A Lovász matrix for eight Majorana fermions with six couplings

The γᵢ are Hermitian, with γᵢγⱼ + γⱼγᵢ = 2δᵢⱼ, and act on 16 states, of both fermion parities. A string is a Hermitian product such as iγ₁γ₂, and squares to 1. Enclose the lowest eigenvalue E₀ of
  H = iγ₁γ₇ + γ₁γ₂γ₅γ₇ − 2γ₁γ₂γ₆γ₇ − 2γ₂γ₄γ₅γ₇ + γ₂γ₅γ₆γ₈ − 2γ₃γ₅γ₇γ₈

Bounds are rounded outwards (lower ones down, upper ones up). Percentages come from the rounded numbers as printed.

These terms anticommute:
  iγ₁γ₇ with γ₂γ₄γ₅γ₇, γ₃γ₅γ₇γ₈
  γ₁γ₂γ₅γ₇ with γ₁γ₂γ₆γ₇, γ₂γ₄γ₅γ₇
  γ₁γ₂γ₆γ₇ with γ₃γ₅γ₇γ₈
On any set of mutually anticommuting strings P, Σ⟨P⟩² ≤ 1, because the operator Σ⟨P⟩P has the mean Σ⟨P⟩² and squares to that same number. These inequalities can be added with weights. The weighted sets
  3 × {iγ₁γ₇, γ₂γ₄γ₅γ₇}
  3 × {γ₁γ₂γ₅γ₇, γ₂γ₄γ₅γ₇}
  2 × {γ₂γ₅γ₆γ₈}
  6 × {γ₁γ₂γ₆γ₇, γ₃γ₅γ₇γ₈}
add up to 3⟨iγ₁γ₇⟩² + 3⟨γ₁γ₂γ₅γ₇⟩² + 6⟨γ₁γ₂γ₆γ₇⟩² + 6⟨γ₂γ₄γ₅γ₇⟩² + 2⟨γ₂γ₅γ₆γ₈⟩² + 6⟨γ₃γ₅γ₇γ₈⟩² ≤ 14. By Cauchy–Schwarz, with each squared coupling divided by its coefficient in that sum,
  ⟨H⟩² ≤ 14·(1/3 + 1/3 + 4/6 + 4/6 + 1/2 + 4/6) = 133/3,
so E₀ ≥ −6.6584.

The strings γ₂γ₄γ₅γ₇, iγ₁γ₇, γ₃γ₅γ₇γ₈, γ₁γ₂γ₆γ₇, γ₁γ₂γ₅γ₇ form an odd cycle in which only neighbours anticommute, so such sets need not be optimal. Write H = Σ hₖPₖ, in the order of H's terms. For a real symmetric N ⪰ 0, the operator Σ NₖₗPₖPₗ is a sum of squares, and the entries of anticommuting pairs drop out of it. With Nₖₗ = −4hₖhₗ for commuting pairs, take N =
  [10, −4, 8, −8, −4, 0]
  [−4, 10, 0, −8, −4, 8]
  [8, 0, 21, −16, 8, 16]
  [−8, −8, −16, 26, 8, −16]
  [−4, −4, 8, 8, 22, 8]
  [0, 8, 16, −16, 8, 21]
It is positive semidefinite, since
  xᵀNx = (2/5)(5x₁ − 2x₂ + 4x₃ − 4x₄ − 2x₅)² + (2/105)(21x₂ + 8x₃ − 28x₄ − 14x₅ + 20x₆)² + (2/21)(−8x₃ + 7x₄ − 4x₅ − 8x₆)² + (3/119)(17x₃ + 24x₅ + 16x₆)² + (9/1309)(8x₅ + 11x₆)² + (2/11)x₅².
All cross terms cancel in 4H² + Σ NₖₗPₖPₗ = 4·15 + 110. So H² ≤ 85/2 and E₀ ≥ −√170/2 ≥ −6.5193.

For an upper bound, start from the uniform mixture with γ₂γ₄γ₅γ₇ = γ₃γ₅γ₇γ₈ = 1, γ₂γ₅γ₆γ₈ = −1. With c = cos θ and s = sin θ, U = exp(iθG/2) has U†PU = cP + i·sPG if P anticommutes with G. Apply U in turn for
  G = iγ₁γ₂γ₃γ₅γ₆γ₈, c₁ = 21/29, s₁ = −20/29
  G = iγ₁γ₄, c₂ = 24/25, s₂ = −7/25
  G = γ₁γ₂γ₄γ₅, c₃ = 24/25, s₃ = 7/25
Only products of the fixed strings have nonzero means in the starting state, so ⟨iγ₁γ₇⟩ = −c₂s₃ = −168/625, ⟨γ₁γ₂γ₅γ₇⟩ = s₂c₃ = −168/625, ⟨γ₁γ₂γ₆γ₇⟩ = −s₁c₂ = 96/145, ⟨γ₂γ₄γ₅γ₇⟩ = c₂c₃ = 576/625, ⟨γ₂γ₅γ₆γ₈⟩ = −1, ⟨γ₃γ₅γ₇γ₈⟩ = c₁c₃ = 504/725. This gives ⟨H⟩ = −168/625 − 168/625 − 2·(96/145) − 2·(576/625) − 1 − 2·(504/725) ≤ −6.0952.

Hence −6.5193 ≤ E₀ ≤ −6.0952, a gap of 7.0% of the trial energy's depth below the spectrum's mean (at 0). Numerically (uncertified) E₀ ≈ −6.1775, so the lower bound has 81% of the slack.